A one-dimensional cluster A₃BC with contact forces

The real line holds three bosons A of mass 1, one particle B of mass 1 and one particle C of mass 1. H = Σpᵢ²/2mᵢ + Σgᵢⱼδ(xᵢ − xⱼ) over ten pairs (ħ = 1), where g(AA) = −3, g(AB) = −3, g(AC) = −1 and g(BC) = −2. Is A₃BC stable, and where is the bottom E of its spectrum?

Decimal bounds, including those on the margin of stability, are rounded outwards (lower ones down, upper ones up). Percentages come from the printed bounds.

A pair of reduced mass μ has the cusp exp(−κ|x|), with κ = −μg: κ(AA) = 3 × 1/2 = 3/2, κ(AB) = 3 × 1/2 = 3/2, κ(AC) = 1 × 1/2 = 1/2 and κ(BC) = 2 × 1/2 = 1. So A₂ is bound at −½ × 3/2 × 3 = −9/4, AB is bound at −½ × 3/2 × 3 = −9/4, AC is bound at −½ × 1/2 × 1 = −1/4 and BC is bound at −½ × 1 × 2 = −1.

Hall–Post: the internal kinetic energy is the sum of the pairs' relative ones with weights (mᵢ + mⱼ)/5, and each weight divides that pair's energy. That gives E ≥ −3 × (9/4)/(2/5) − 3 × (9/4)/(2/5) − 3 × (1/4)/(2/5) − 1/(2/5) = −305/8 = −38.1250.

Barta: E is at least the least Hψ/ψ of any positive ψ. The product ψ of the ten cusps cancels every δ, and decays in each gap at the rate a = Σκ of the pairs spanning it. With vᵢ = −∂ᵢ ln ψ/mᵢ, the ten orderings up to reflection have
ordering | a | v | Hψ/ψ = −Σ½mv² | probability
AAABC | 5, 7, 6, 5/2 | −5, −2, 1, 7/2, 5/2 | −97/4 | 143/868
AAACB | 5, 7, 6, 11/2 | −5, −2, 1, 1/2, 11/2 | −121/4 | 65/868
AABAC | 5, 7, 13/2, 5/2 | −5, −2, 1/2, 4, 5/2 | −103/4 | 33/217
AABCA | 5, 7, 13/2, 5 | −5, −2, 1/2, 3/2, 5 | −113/4 | 33/434
AACAB | 5, 7, 15/2, 11/2 | −5, −2, −1/2, 2, 11/2 | −127/4 | 13/217
AACBA | 5, 7, 15/2, 5 | −5, −2, −1/2, 5/2, 5 | −121/4 | 143/2170
ABAAC | 5, 15/2, 13/2, 5/2 | −5, −5/2, 1, 4, 5/2 | −109/4 | 22/155
ABACA | 5, 15/2, 13/2, 5 | −5, −5/2, 1, 3/2, 5 | −119/4 | 11/155
ACAAB | 5, 13/2, 15/2, 11/2 | −5, −3/2, −1, 2, 11/2 | −125/4 | 2/31
BAAAC | 11/2, 15/2, 13/2, 5/2 | −11/2, −2, 1, 4, 5/2 | −115/4 | 4/31
The least value, in AACAB, proves E ≥ −127/4 = −31.7500. The probabilities go as 1/Πa, and averaging gives E ≤ −121193/4340 ≤ −27.9246.

The v need not be a gradient. Squaring ∂ᵢ + mᵢvᵢ proves E ≥ −max Σ½mv² whenever the separation speeds of two neighbours, before and after their exchange, add up to at least −2g: 6 for AA, 6 for AB, 2 for AC and 4 for BC. The optimum rounds to this, with v reversed and negated in mirror images.
ordering | v | Σ½mv²
AAABC | −5.25, −2.25, 0.75, 3.5, 3.27 | 28.0652
AAACB | −4.97, −1.97, 1.03, 0.85, 5.08 | 28.0858
AABAC | −5.22, −2.22, 0.6, 3.85, 2.97 | 28.0901
AABCA | −5.08, −2.08, 0.57, 1.85, 4.73 | 28.12655
AACAB | −4.8, −1.8, −0.36, 1.82, 5.15 | 28.12225
AACBA | −4.84, −1.84, −0.48, 2.24, 4.91 | 28.08365
ABAAC | −5.2, −2.34, 0.84, 3.84, 2.88 | 28.1306
ABACA | −5.04, −2.31, 1.04, 1.68, 4.64 | 28.08565
ACAAB | −4.61, −1.59, −1.03, 1.97, 5.24 | 28.0898
BAAAC | −5.31, −2.17, 0.83, 3.83, 2.81 | 28.07945
In AAABC, for instance, AA has 2 × 3 = 6, AB has 2.75 + 3.25 = 6 with AABAC and BC has −0.23 + 4.23 = 4 with AAACB. Hence E ≥ −28.1306.

For an upper bound, let the rate in a gap depend freely on the two groups that it separates: a = 5 for A–A₂BC, 5.3 for B–A₃C, 2.9 for C–A₃B, 7.1 for A₂–ABC, 7.4 for AB–A₂C, 6.6 for AC–A₂B and 6.3 for BC–A₃.
ordering | probability, rounded to sum to 1 | v | Σ½mv² | contacts Σga
AAABC | 0.1465 | −5, −2.1, 0.8, 3.4, 2.9 | 25.01 | −15 − 21.3 − 18.9 − 5.8 = −61
AAACB | 0.0801 | −5, −2.1, 0.8, 1, 5.3 | 29.57 | −15 − 21.3 − 6.3 − 10.6 = −53.2
AABAC | 0.1398 | −5, −2.1, 0.5, 3.7, 2.9 | 25.88 | −15 − 21.3 − 19.8 − 2.9 = −59
AABCA | 0.0811 | −5, −2.1, 0.5, 1.6, 5 | 28.61 | −15 − 21.3 − 13.2 − 5 = −54.5
AACAB | 0.0682 | −5, −2.1, −0.3, 2.1, 5.3 | 31.00 | −15 − 7.1 − 7.4 − 15.9 = −45.4
AACBA | 0.0723 | −5, −2.1, −0.3, 2.4, 5 | 30.13 | −15 − 7.1 − 14.8 − 15 = −51.9
ABAAC | 0.1342 | −5, −2.4, 0.8, 3.7, 2.9 | 26.75 | −15 − 22.2 − 19.8 − 2.9 = −59.9
ABACA | 0.0778 | −5, −2.4, 0.8, 1.6, 5 | 29.48 | −15 − 22.2 − 6.6 − 5 = −48.8
ACAAB | 0.0734 | −5, −1.6, −0.8, 2.1, 5.3 | 30.35 | −5 − 6.6 − 22.2 − 15.9 = −49.7
BAAAC | 0.1266 | −5.3, −2.1, 0.8, 3.7, 2.9 | 27.62 | −15.9 − 22.2 − 19.8 − 2.9 = −60.8
The unrounded entries give E ≤ −28.0224, and sums of 3, 8 and 24 such functions, with identical particles told apart and then symmetrized, give −28.0353, −28.0464 and −28.0521 (3.0 s).

Against E ≤ −28.0521, relative gaps are 36% for Hall–Post, 13% for Barta and 0.15% for the unrounded v, whose bound is −28.0948 (30 ms). Uncertified, the optimum's multipliers (and the trial state) give probability 0.133 (0.142) to AAABC, 0.132 (0.136) to AABAC and 0.130 (0.132) to ABAAC, the trial state's three likeliest orderings, while ⟨δ⟩ is 2.60 (2.60) for AA, 2.63 (2.62) for AB, 1.75 (1.76) for AC and 1.97 (1.94) for BC.

The same bound on the fragments gives thresholds of −45/2 for C + A₃B, at least −12.5845 for A + A₂BC, at least −11.1600 for B + A₃C, −10 for BC + A₃, −37/4 for AC + A₂B, at least −6.5504 for A₂ + ABC and at least −5.4698 for AB + A₂C. So A₃BC is stable, by at least 5.5521 and at most 5.5948, against C + A₃B.